Order of two Bloch levels at k = (0, 0, 3/2) in a rhombohedral lattice with space group R32

A particle in the infinite continuum has H = −∇² + V, with

V = −0.1 C₁ + 0.05 C₂ + 0.05 C₃
C₁ = cos(x + z) + cos(y − z) + cos(x − y − z)
C₂ = cos(x + 4z) + cos(y − 4z) + cos(x − y − 4z)
C₃ = sin(2x − y) − sin(x − 2y) − sin(x + y)

The coordinates are the phases bᵢ·r of the conventional cell's reciprocal basis, so ∇² = ∂x² + ∂x∂y + ∂y² + 0.1∂z², with energies in units of ħ²b₁²/2m. Reciprocal vectors G = (h, j, l) have integer entries with j + l − h divisible by 3, and |G|² = h² + hj + j² + 0.1l².

At Bloch vector k = (0, 0, 3/2), sector A is odd under (x, y, z) → (−x, −x + y, −z) and (y, x, −z). Sector B is even under (−x, −x + y, −z) and (−x + y, −x, z). Bound their lowest levels, E_A and E_B, and Δ = E_B − E_A.

Bounds are rounded outwards (lower ones down, upper ones up), and each term in a sum's upper bound is rounded up. Percentages, and bounds on Δ for this V, come from the printed numbers.

Term by term V ≥ −(0.1×3 + 0.05×3 + 0.05×3) = −0.6, and subdividing the cell proves V ≥ v = −0.371.

Sector A has symmetrized waves of kinetic energy 0.225, 1.025, 1.625, …, of which five are needed.

function | kinetic energy t | mean square
f₁ = sin(3z/2) | 0.225 | 1/2
f₂ = sin(x − z/2) − sin(y + z/2) − sin(x − y + z/2) | 1.025 | 3/2
f₃ = sin(x + 5z/2) − sin(y − 5z/2) − sin(x − y − 5z/2) | 1.625 | 3/2
f₄ = [sin(2x − y) − sin(x − 2y) − sin(x + y)] sin(3z/2) | 3.225 | 3/4
f₅ = sin(x + 11z/2) − sin(y − 11z/2) − sin(x − y − 11z/2) | 4.025 | 3/2

C₁f₁ = −(1/2) f₂ + (1/2) f₃
C₂f₁ = −(1/2) f₃ + (1/2) f₅
C₃f₁ = f₄
Vf₁ = 0.05 f₂ − 0.075 f₃ + 0.05 f₄ + 0.025 f₅

So f₁ has energy θ = 0.225, and squared couplings (after normalization) w₂ = 0.05²×3 = 0.0075, w₃ = 0.075²×3 = 0.016875, w₄ = 0.05²×(3/2) = 0.00375 and w₅ = 0.025²×3 = 0.001875. Orthogonal to f₁, H ≥ t + v ≥ 1.025 − 0.371 = 0.654. By the Schur complement, any E below 0.654 with Σ w/(t + v − E) ≤ θ − E is a lower bound. At E = 0.19 the sum is 0.0075/0.464 + 0.016875/1.064 + 0.00375/2.664 + 0.001875/3.464 ≤ 0.0162 + 0.0159 + 0.0015 + 0.0006 = 0.0342, and θ − E = 0.035, so E_A ≥ 0.19. Temple's inequality, with variance Σw = 0.03 and the second level at least 0.654, gives 0.225 − 0.03/0.429 ≥ 0.155. V averages 0 in f₃, so f₁ + u f₃ has energy (0.225 − 0.45 u + 4.875 u²)/(1 + 3 u²), and u = 0.053 gives E_A ≤ 0.214.

Sector B starts at t = 0.225, 1.025, 1.625, …, of which five are needed.

function | t | mean square
g₁ = cos(3z/2) | 0.225 | 1/2
g₂ = cos(x − z/2) + cos(y + z/2) + cos(x − y + z/2) | 1.025 | 3/2
g₃ = cos(x + 5z/2) + cos(y − 5z/2) + cos(x − y − 5z/2) | 1.625 | 3/2
g₄ = [sin(2x − y) − sin(x − 2y) − sin(x + y)] cos(3z/2) | 3.225 | 3/4
g₅ = cos(x + 11z/2) + cos(y − 11z/2) + cos(x − y − 11z/2) | 4.025 | 3/2

C₁g₁ = (1/2) g₂ + (1/2) g₃
C₂g₁ = (1/2) g₃ + (1/2) g₅
C₃g₁ = g₄
Vg₁ = −0.05 g₂ − 0.025 g₃ + 0.05 g₄ + 0.025 g₅

Here θ = 0.225, and w₂ = 0.05²×3 = 0.0075, w₃ = 0.025²×3 = 0.001875, w₄ = 0.05²×(3/2) = 0.00375 and w₅ = 0.025²×3 = 0.001875. E must stay below 1.025 − 0.371 = 0.654. At E = 0.204 the sum is 0.0075/0.45 + 0.001875/1.05 + 0.00375/2.65 + 0.001875/3.45 ≤ 0.0167 + 0.0018 + 0.0015 + 0.0006 = 0.0206, and θ − E = 0.021, so E_B ≥ 0.204. Temple's inequality, with variance Σw = 0.015, gives 0.225 − 0.015/0.429 ≥ 0.190. V averages −0.1 in g₂, so g₁ + u g₂ has energy (0.225 − 0.3 u + 2.775 u²)/(1 + 3 u²), and u = 0.07 gives E_B ≤ 0.215.

So far −0.01 ≤ Δ ≤ 0.025, which leaves the order open. Now let P project on a sector's n functions of least kinetic energy, listed above or not. Ritz's upper bound ignores the rest. Schur's lower bound keeps the couplings to them, but lowers V to −0.371 among them. Aronszajn's lowers W = V + 0.371 ≥ 0 to WP(PWP)⁻¹PW, and also bounds the second level, which Temple's inequality needs.

sector | n | Ritz (upper) | Schur | Aronszajn | Temple | (upper − best lower)/splitting | time
A | 1 | 0.225 | 0.190 | 0.193 | 0.159 | 385% | 4 ms
A | 3 | 0.2050 | 0.2027 | 0.2028 | 0.1982 | 26% | 4 ms
A | 7 | 0.20357 | 0.20299 | 0.20300 | 0.20138 | 6.9% | 4 ms
A | 18 | 0.2030503 | 0.2030456 | 0.2030457 | 0.2030139 | 0.055% | 5 ms
A | 42 | 0.20304590 | 0.20304589 | 0.20304589 | 0.20304587 | 0.00012% | 7 ms
B | 1 | 0.225 | 0.204 | 0.205 | 0.192 | 241% | 4 ms
B | 3 | 0.2132 | 0.2111 | 0.2111 | 0.2050 | 25% | 4 ms
B | 7 | 0.21187 | 0.21129 | 0.21130 | 0.20911 | 6.9% | 4 ms
B | 18 | 0.21135135 | 0.21135046 | 0.21135046 | 0.21134159 | 0.011% | 4 ms
B | 42 | 0.21135051 | 0.21135050 | 0.21135050 | 0.21135049 | 0.00012% | 7 ms

Hence 0.00830460 ≤ Δ ≤ 0.00830462, and A is lower. Among all the levels at this k (uncertified), E_A is band 1 and E_B is band 2.

First-order perturbation theory gives Δ = 0, missing the splitting. Second order gives 0.225 − 0.0075/0.8 − 0.016875/1.4 − 0.00375/3 − 0.001875/3.8 ≈ 0.2018 for A, which is provably too low, by about 15% of |Δ|. For B it gives 0.225 − 0.0075/0.8 − 0.001875/1.4 − 0.00375/3 − 0.001875/3.8 ≈ 0.2125, which is provably too high, by about 14% of |Δ|.

With λV in place of V, the two unrounded second-order sums predict Δ ≈ 0.010714 λ².

λ | predicted | certified Δ
−1 | 0.0107 | [0.0128, 0.0129]
0.25 | 0.000670 | [0.000632, 0.000633]
0.5 | 0.00268 | [0.00237, 0.00238]
1 | 0.0107 | [0.00830, 0.00831]
2 | 0.0429 | [0.0239, 0.0240]
4 | 0.171 | [0.0413, 0.0414]